Ising model on the star lattice, with J₁, J₂, W and h

The infinite star lattice has sites (0,−5), (−5,0), (5,0), (3,1), (1,3), (0,5), repeated with periods (4,4) and (−4,8), with metric R² = x² + xy + y². Each site has a spin σ = ±1, and H = Σ J σᵢσⱼ + Σ W σᵢσⱼσₖ − Σ h σᵢ, counting each pair once, with couplings labelled by symmetry class. W acts on every image of the equilateral triangle (4,−1), (5,0), (3,1) (1/3 per site).

class | R² | example | pairs per site
1 | 3 | (5,0) to (3,1) | 1
2 | 4 | (3,1) to (1,3) | 1/2

Bound the ground-state energy per site, E₀, for (J₁, J₂, W, h) = (12, 1, −6, 2), (3, 2, −1, 2) and (−3, 1, 1, 1).

With spatial averages M = ⟨σ⟩, C = ⟨σᵢσⱼ⟩ and T = ⟨σᵢσⱼσₖ⟩, the energy per site is E = J₁C₁ + (1/2)J₂C₂ + (1/3)WT − hM. An inequality that holds in every state of a small cluster can be averaged over all the cluster's symmetry images. That makes it a linear constraint on these moments in any configuration, periodic or not. Below, a, b, c, … are the values on a cluster's sites, in order, and brackets give the classes of their pairs. Each step adds a constraint that the last optimum violates, and minimizes E again. The steps were picked from a wider search, with the final certificate known.

For (12, 1, −6, 2), E = −2M + 12C₁ + (1/2)C₂ − 2T. Term by term, E ≥ −33/2 at the moments (M, C₁, C₂, T) = (1, −1, −1, 1).
On the pair a (5,0), b (3,1) [in class 1], L₁ = ⟨(1−a)(1−b)⟩ = 1 − 2M + C₁ ≥ 0. It was −2 at the last optimum; now linear programming gives E ≥ −29/2 at (0, −1, −1, 1).
On the equilateral triangle a (4,−1), b (5,0), c (3,1) [all pairs in class 1], ⟨(a+b+c)²⟩ = 3 + 6C₁ ≥ 1, as the sum is odd, so L₂ = 1 + 3C₁ ≥ 0. It was −2; now E ≥ −43/6 at (1/3, −1/3, −1, 1).
On (3,1), (1,3) [in class 2], L₃ = ⟨(1−a)(1−b)⟩ = 1 − 2M + C₂ ≥ 0. It was −2/3; now E ≥ −41/6 at (1/3, −1/3, −1/3, 1).
On (4,−1), (5,0), (3,1) [all pairs in class 1; abc in T], L₄ = ⟨(1−a)(1−b)(1−c)⟩ = 1 − 3M + 3C₁ − T ≥ 0. It was −2; now E ≥ −35/6 at (−1/3, −1/3, −1, 1).
On the sites of L₃, L₅ = ⟨(1+a)(1+b)⟩ = 1 + 2M + C₂ ≥ 0. It was −2/3; now E ≥ −11/2 at (−1/3, −1/3, −1/3, 1).
The certificate is E + 11/2 = 3L₂ + L₄ + (1/2)L₅ + (1 − T), in which no term is negative. From above, a search of periodic cells suggests σ = +1 only where y ≡ 1 mod 4 (6-site cell). Per cell 4 of 6 and 2 of 3 pairs are antiparallel, which matches the optimum, so E₀ = −11/2.
Relative to the ordering energy (a uniformly random configuration’s energy minus this one’s), 11/2, the gap went 200%, 164%, 30%, 24%, 6.1%, 0, and dropping one constraint reopens it to 109% (L₂), 24% (L₄) or 6.1% (L₅). For general couplings the multipliers are (J₁ − J₂ − h)/3 on L₂, (J₂ + h)/3 on L₄, J₂/2 on L₅ and (−J₂ − W − h)/3 on (1 − T). Varying h alone, the proof holds for −1 ≤ h ≤ 5. Above 5 the structure is beaten by σ = −1 only where x − y ≡ 1, 2 mod 6 (6-site cell), with moments (0, −1/3, −1, 0).

For (3, 2, −1, 2), E = −2M + 3C₁ + C₂ − (1/3)T. With L₁ to L₅, E ≥ −2 at (0, −1/3, −1, 0).
The certificate is E + 2 = (2/3)L₂ + (1/2)L₃ + (1/3)L₄ + (1/2)(1 + C₂). Take σ = −1 only where x − y ≡ 1, 2 mod 6 (6-site cell). Per cell 4 of 6 and 3 of 3 pairs are antiparallel, which matches the optimum, so E₀ = −2.
Relative to the ordering energy, 2, dropping one constraint reopens the gap to 33% (L₂), 17% (L₃) or 17% (L₄). As M = −(1/2)L₃ + (1/2)(1 + C₂), any configuration within ε of E₀ has −ε ≤ M ≤ ε.

For (−3, 1, 1, 1), E = −M − 3C₁ + (1/2)C₂ + (1/3)T. With L₁ to L₅, E ≥ −23/6 at (1, 1, 1, −1).
On (4,−1), (5,0), (3,1), add these lines, whose means follow the arrows:
  −(a + b + c) → −3M
  −(ab + ac + bc) → −3C₁
  3abc → 3T
Over 2³ states the least sum is −3, so L₆ = 1 − M − C₁ + T ≥ 0. It was −2; now E ≥ −7/2 at (0, 1, −1, 0).
The certificate is E + 7/2 = (1/3)L₃ + (1/3)L₆ + (8/3)(1 − C₁) + (1/6)(1 + C₂). Take σ = −1 only where x − y ≡ 2 mod 3 (6-site cell). Per cell 0 of 6 and 3 of 3 pairs are antiparallel, which matches the optimum, so E₀ = −7/2.
Relative to the ordering energy, 7/2, the gap went 9.5%, 0, and dropping one constraint reopens it to 19% (L₃) or 9.5% (L₆). For general couplings the multipliers are (3h − W)/6 on L₃, W/3 on L₆, (−3J₁ − W)/3 on (1 − C₁) and (3J₂ + W − 3h)/6 on (1 + C₂). Varying h alone, the proof holds for 1/3 ≤ h ≤ 4/3. Above 4/3 the structure is beaten by σ = +1 everywhere, with moments (1, 1, 1, 1).

The searches whose results were kept took 0.3 s.